E⊗e Jahn–Teller model with spin–orbit splitting and split frequencies: third level of a sector

A doublet (σz = ±1, σ₊ = σ₋† = |↑⟩⟨↓|) couples to the two circular components a and b of an untruncated vibration. In units of a's quantum,
H = a†a + 1.5b†b + 0.1σz + 0.6(aσ₊ + a†σ₋) + 0.6(b†σ₊ + bσ₋).
Enclose the third-lowest eigenvalue E among the states that H connects to |0,0,↓⟩ (no quanta in a, none in b).

Bounds are rounded outwards (lower ones down, upper ones up). Gaps come from the printed numbers.

aσ₊ annihilates |0,0,↓⟩, and b†σ₊ and a†σ₋ alternately generate |0,0,↓⟩, |0,1,↑⟩, |1,1,↓⟩, |1,2,↑⟩, |2,2,↓⟩, …. In this chain d(n) = ⟨n|H|n⟩ and β(n) = ⟨n−1|H|n⟩², counting sites from 0.
|j,j,↓⟩: d(2j) = j + 1.5j − 0.1 = 2.5j − 0.1, β(2j) = 0.36j.
|j,j+1,↑⟩: d(2j+1) = j + 1.5(j+1) + 0.1 = 2.5j + 1.6, β(2j+1) = 0.36(j+1).
Thus d = −0.1, 1.6, 2.4, 4.1, 4.9, 6.6, 7.4, 9.1, … and β = 0, 0.36, 0.36, 0.72, 0.72, 1.08, 1.08, 1.44, ….

For any weight q > 0, a link can lower the energy by at most qψ(n)² + (β/q)ψ(n−1)², by a completed square. So H ≥ diag R, with R(n) = d(n) − q(n) − β(n+1)/q(n+1) and q(0) = 0. For the tail, q(2j) = j and q(2j+1) = j+1 give
R(2j) = 2.5j − 0.1 − j − 0.36 = 1.5j − 0.46,
R(2j+1) = 2.5j + 1.6 − (j+1) − 0.36 = 1.5j + 0.24.
Beyond site 6, R(n) ≥ R(7) = 4.74 ≥ x = 2.41, so there the pivots of H − x, eliminated inwards by p(n) = d(n) − x − β(n+1)/p(n+1), are at least q(n). From q(7) = 4, rounding down:
p(6): 4.99 − 1.44/4 → 4.63
p(5): 4.19 − 1.08/4.63 → 3.956
p(4): 2.49 − 1.08/3.956 → 2.216
p(3): 1.69 − 0.72/2.216 → 1.365
p(2): −0.01 − 0.72/1.365 → −0.538
p(1): −0.81 + 0.36/0.538 → −0.141
p(0): −2.51 + 0.36/0.141 → 0.043
With two negative pivots, Sylvester's law of inertia allows at most two levels below x, so E ≥ 2.41.

Cutting the chain after site 6 can only raise each level (Ritz). At x = 2.412, rounding up:
p(6): 4.988 → 4.988
p(5): 4.188 − 1.08/4.988 → 3.972
p(4): 2.488 − 1.08/3.972 → 2.217
p(3): 1.688 − 0.72/2.217 → 1.364
p(2): −0.012 − 0.72/1.364 → −0.539
p(1): −0.812 + 0.36/0.539 → −0.144
p(0): −2.512 + 0.36/0.144 → −0.012
Three are negative, so E < 2.412.

Likewise, with more digits and enough sites to converge, for levels 1 to 4:
level | uncoupled | lower | upper
1 | −0.1 | −0.3043 | −0.3042
2 | 1.6 | 1.3650 | 1.3651
3 | 2.4 | 2.4111 | 2.4112
4 | 4.1 | 3.7396 | 3.7397
Levels 2 and 3 stay at least 1.04 apart.

Levels 2 to 4 have the mean spacing D ≈ 1.19. Each row is a separate certificate, whose pivots keep more digits than the worked ones.
last site kept | lower (pivots) | upper (chain cut there) | gap/D | time
2 | 1.74 (tail) | 2.76 | 0.86 | 3 ms
3 | 2.405 | 2.461 | 0.047 | 3 ms
4 | 2.4089 | 2.4172 | 0.0070 | 4 ms
5 | 2.41094 | 2.41155 | 5.1e-4 | 3 ms
7 | 2.41118242 | 2.41118342 | 8.4e-7 | 3 ms
8 | 2.411182876 | 2.411182904 | 2.4e-8 | 3 ms
(tail): set by the least R further out.

The uncertified eigenvector's largest weights are 43% on |1,1,↓⟩, 35% on |0,1,↑⟩ and 17% on |1,2,↑⟩, with ⟨a†a⟩ ≈ 0.656, ⟨b†b⟩ ≈ 1.18 and ⟨σz⟩ ≈ 0.041.